Slowest relaxation of a stirred mixture of 4 species

N particles react by
2A ⇌ A + D, k = 3 forward, 1 back
A + C ⇌ B + D, k = 3 forward, 1 back
2B ⇌ 2C, k = 1 forward, 1 back
B + D ⇌ 2D, k = 3 forward, 2 back
2C ⇌ 2D, k = 9 forward, 4 back
at rates k·nn′/N, or k·n(n − 1)/N for like reactants. Bound the master equation's least nonzero decay rate Δ, over all compositions, as N → ∞.

All bounds are rounded outwards (lower ones down, upper ones up). The percentage width comes from the printed bounds.

Write dp/dt = −Hp/N. Detailed balance holds at A:B:C:D = 1:2:2:3, so H is similar to a sum of positive terms hᵢⱼ, one for each pair of particles. Two particles: H = [[6,−1], [−6,1]] on AA,AD; H = [[3,0,−1,0,0], [0,2,0,−2,0], [−3,0,4,0,−4], [0,−2,0,20,−8], [0,0,−3,−18,12]] on AC,BB,BD,CC,DD; and H = 0 on any other pair. So a pair term has norm at most 28.914.

Upper bounds. The fractions obey a′ = −3a² − 3ac + ad + bd, b′ = 3ac − 2b² − 4bd + 2c² + 2d², c′ = −3ac + 2b² + bd − 20c² + 8d², d′ = 3a² + 3ac − ad + 2bd + 18c² − 10d². Near an equilibrium, linear observables are eigenfunctions up to an error of order 1/√N, so each nonzero eigenvalue x of the linearized dynamics is at least Δ. Its matrix is minus the Jacobian. For example, by composition A:B:C:D,
1:2:2:3 has [[9,−3,3,−3], [−6,20,−11,−4], [6,−11,83,−50], [−9,−6,−75,57]]/8, x(64x³ − 1352x² + 5013x − 4131) = 0, so Δ ≤ 1.177.

Lower bounds. H² sums products of pair terms that coincide (≥ 0), share one particle (T) or are disjoint (R ≥ 0). If T + tR ≥ κH for n particles and some fixed t, averaging over the n-subsets of N particles gives T + tR(n − 3)/(N − 3) ≥ κH(N − 2)/(n − 2). For large N the left side is at most H², so Δ ≥ κ/(n − 2).

Lower bounds on Δ as n grows. Knabe's version uses only the n-particle gap ε and the pair term's norm, and the other columns are κ/(n − 2):
n | largest matrix | gap ε of H ≥ | Knabe (ε − 28.914)/(n − 2) | t = 0 | t = 1 | t = 100 | seconds
3 | 20 | 0.09907 | none | fails (≈ −10) | fails (≈ −10) | fails (≈ −10) | 0.01
4 | 35 | 0.3914 | none | fails (≈ −5.0) | fails (≈ −3.8) | fails (≈ −3.6) | 0.02
5 | 56 | 0.8309 | none | fails (≈ −3.1) | fails (≈ −2.1) | 0.896 | 0.03
7 | 120 | 2.037 | none | fails (≈ −1.6) | fails (≈ −0.85) | 1.098 | 0.05
10 | 286 | 4.677 | none | fails (≈ −0.87) | fails (≈ −0.15) | 1.136 | 0.3

So 1.136 ≤ Δ ≤ 1.177, a width of 3.5% of the upper bound. A worst state (uncertified) at n = 10, t = 100 has mean composition 20:23:23:34%, against 12.5:25.0:25.0:37.5% for the best equilibrium above.